Classical Heisenberg spins on the sawtooth chain, with J₁, J₂, J₂′, J₃ and J₄′

The infinite sawtooth chain has sites (0,0) of type A and (1,1) of type B, repeated with period (2,0), with metric R² = x² + y². Each site has a classical unit vector S in three dimensions, and H = Σ J Sᵢ·Sⱼ, counting each pair once, with couplings labelled by symmetry class.

class | R² | example | pairs per site
1 | 2 | (0,0) to (1,1), A–B | 1
2 | 4 | (0,0) to (2,0), A–A | 1/2
2′ | 4 | (−1,1) to (1,1), B–B | 1/2
3 | 10 | (0,0) to (3,1), A–B | 1
4′ | 16 | (−3,1) to (1,1), B–B | 1/2

Bound the ground-state energy per site, E₀, for (J₁, J₂, J₂′, J₃, J₄′) = (12, 3, 9, 3, −5), (6, −2, 1, −2, 3), (−5, 2, 1, 1, 1) and (3, 2, −1, 1, 1).

Decimal bounds are rounded outwards (lower ones down, upper ones up). Gaps come from the printed bounds.

The Luttinger–Tisza method relaxes |S| = 1 on every site to ⟨|S|²⟩ = 1 on average. The energy is then a quadratic form in Fourier modes, so E₀ ≥ min λ(k), where λ is the lowest eigenvalue of Λ = ½ Σ J e^(ik·r), summed over the separations r from one sublattice to another. Here k·r = ux, and the sublattices are those of (0,0) and (1,1). The nonzero upper entries are
Λ₁₁ = J₂ cos 2u
Λ₁₂ = J₁ cos u + J₃ cos 3u
Λ₂₂ = J₂′ cos 2u + J₄′ cos 4u

Symmetric points of the zone, with some exact eigenvalues, are:
k₁ = 0°
k₂ = 90°: −J₂, J₄′ − J₂′

For (12, 3, 9, 3, −5), in terms of each class's mean C = ⟨Sᵢ·Sⱼ⟩, the energy per site is E = 12C₁ + (3/2)C₂ + (9/2)C₂′ + 3C₃ − (5/2)C₄′ ≥ −47/2. A squared sum of the spins a, b, c, … of a cluster is never negative, and averaging it over the cluster's symmetry images constrains these means. Brackets give the classes of its pairs. Elaborate squares can do better than simple ones, but are listed only where they match the best bound from λ.
On the parallelogram a (0,0), b (2,0), c (−1,1), d (1,1) [ac, ad, bd in class 1; ab in 2; cd in 2′; bc in 3], ⟨|a + b + c + d|²⟩ = 4 + 6C₁ + 2C₂ + 2C₂′ + 2C₃, so L₁ = 2 + 3C₁ + C₂ + C₂′ + C₃ ≥ 0.
On the right triangle a (0,0), b (−1,1), c (1,1) [ab, ac in 1; bc in 2′], L₂ = ⟨|a + b + c|²⟩ = 3 + 4C₁ + 2C₂′ ≥ 0. So E + 49/4 = 3L₁ + (3/4)L₂ + (3/2)(1 − C₂) + (5/2)(1 − C₄′) ≥ 0.
In floating point, λ = −11.5083, −14 at the symmetric points. The least found is −14, at k₂. That is weaker than the bound so far. The eigenvector at 90° would need |S|² = (0, 2) on the sublattices.
Lyons and Kaplan fix ⟨|S|²⟩ on each type of site, so a shift of Λ’s diagonal that sums to zero costs unit spins nothing. Adding −9/4 on A and 9/4 on B lifts the least λ to −47/4, at k₁ and k₂. A grid of N steps along each reciprocal period misses at most B(2π/N)²/8, where B sums bounds on Λ's second derivatives in those phases. With B = 155/4, the grid N = 8192 (refined only where needed, in interval arithmetic) has the least λ = −47/4, and so proves E₀ ≥ −11.7501.
Collinear spins at azimuth k·r + φ on the site at r (one φ for each sublattice), with k = 0°, φ = (0°, 180°), all at polar angle 90° (as whenever none is given), have C = (−1, 1, 1, −1, 1) and E = −23/2. Coplanar spins with k = 90°, φ = (0°, 180°) and polar angles (0°, 146.4°) have C = (−0.83292, 1, 0.38752, −0.83292, 1) and E ≤ −11.7499. So −11.7501 ≤ E₀ ≤ −11.7499. Relative to the size of the upper bound, the gaps were 100.002% (bonds), 4.3% (squares) and 0.0017% (Lyons–Kaplan, all from the grid and rounding).

For (6, −2, 1, −2, 3), E = 6C₁ − C₂ + (1/2)C₂′ − 2C₃ + (3/2)C₄′ ≥ −11.
On (0,0), (2,0), (1,1) [ac, bc in 1; ab in 2], ⟨|a + b + 2c|²⟩ = 6 + 8C₁ + 2C₂, so L₃ = 3 + 4C₁ + C₂ ≥ 0.
On (−2,0), (0,0), (1,1) [bc in 1; ab in 2; ac in 3], L₄ = ⟨|b + c − a|²⟩ = 3 + 2C₁ − 2C₂ − 2C₃ ≥ 0.
On the sites of L₃, L₅ = ⟨|a + b + c|²⟩ = 3 + 4C₁ + 2C₂ ≥ 0. So E + 15/2 = (1/4)L₂ + (1/2)L₃ + L₄ + (1/4)L₅ + (3/2)(1 + C₄′) ≥ 0.
Here λ = −4, 2 at the symmetric points. The least found is −7.3529, at k = 44.7°. With B = 19, the grids N = 8, 64, 8192 have the least λ = −7.3523, −7.3523, −7.3529, and so prove E₀ ≥ −8.9, −7.376, −7.3530. The eigenvector there would need |S|² = (0.75, 1.25) on the sublattices.
Adding −71/50 on A and 71/50 on B lifts the least λ to −7.1691, at k = 43.6°. With B = 19, the grid N = 8192 has the least λ = −7.1691, and so proves E₀ ≥ −7.1692.
Coplanar spins with k = 43.6°, φ = (0°, 180°) have C = (−0.72417, 0.04885, 0.04885, 0.65342, −0.99523) and E ≤ −7.1691. So −7.1692 ≤ E₀ ≤ −7.1691. The gaps were 53% (bonds), 4.6% (squares), 2.6% (Luttinger–Tisza) and 0.0014% (Lyons–Kaplan, all from the grid and rounding).

For (−5, 2, 1, 1, 1), E = −5C₁ + C₂ + (1/2)C₂′ + C₃ + (1/2)C₄′ ≥ −8.
On the sites of L₄, L₆ = ⟨|a − b + c|²⟩ = 3 − 2C₁ − 2C₂ + 2C₃ ≥ 0.
On the sites of L₃, L₇ = ⟨|a + b − c|²⟩ = 3 − 4C₁ + 2C₂ ≥ 0.
On the sites of L₂, L₈ = ⟨|b + c − a|²⟩ = 3 − 4C₁ + 2C₂′ ≥ 0.
On a (0,0), b (2,0), c (−1,1), d (1,1), e (3,1) [ac, ad, bd, be in 1; ab in 2; cd, de in 2′; ae, bc in 3; ce in 4′], L₉ = ⟨|a + b + c − d + e|²⟩ = 5 + 2C₂ − 4C₂′ + 4C₃ + 2C₄′ ≥ 0. So E + 5 = (1/4)L₆ + (5/8)L₇ + (1/2)L₈ + (1/8)L₉ + (1/4)(1 + C₄′) ≥ 0.
Here λ = −2, −2 at the symmetric points. The least found is −4.8293, at k = 49.4°. With B = 17/2, the grids N = 8, 64, 8192 have the least λ = −4.7720, −4.8248, −4.829296, and so prove E₀ ≥ −5.43, −4.8351, −4.8293. The eigenvector there would need |S|² = (0.90, 1.10) on the sublattices.
Adding −7/18 on A and 7/18 on B lifts the least λ to −4.8104, at k = 49.8°. With B = 17/2, the grid N = 8192 has the least λ = −4.81037, and so proves E₀ ≥ −4.8104.
Coplanar spins with k = 49.8°, φ = (0°, 0°) have C = (0.64546, −0.16677, −0.16677, −0.86074, −0.94438) and E ≤ −4.8103. So −4.8104 ≤ E₀ ≤ −4.8103. The gaps were 66% (bonds), 3.9% (squares), 0.39% (Luttinger–Tisza) and 0.0021% (Lyons–Kaplan, all from the grid and rounding).

For (3, 2, −1, 1, 1), E = 3C₁ + C₂ − (1/2)C₂′ + C₃ + (1/2)C₄′ ≥ −6.
On a (0,0), b (2,0), c (−1,1), d (3,1) [ac, bd in 1; ab in 2; ad, bc in 3; cd in 4′], ⟨|a + b + c + d|²⟩ = 4 + 4C₁ + 2C₂ + 4C₃ + 2C₄′, so L₁₀ = 2 + 2C₁ + C₂ + 2C₃ + C₄′ ≥ 0. So E + 3 = (1/2)L₃ + (1/2)L₁₀ + (1/2)(1 − C₂′) ≥ 0.
Here λ = −3.1231, −2 at the symmetric points. The least found is −3.1231, at k₁. That is weaker than the bound so far. The eigenvector at 0° would need |S|² = (0.76, 1.24) on the sublattices.
Adding −1 on A and 1 on B lifts the least λ to −3, at k₁ and k₂.
Collinear spins with k = 0°, φ = (0°, 180°) have C = (−1, 1, 1, −1, 1) and E = −3. So E₀ = −3. The gaps were 100% (bonds) and 0 (squares).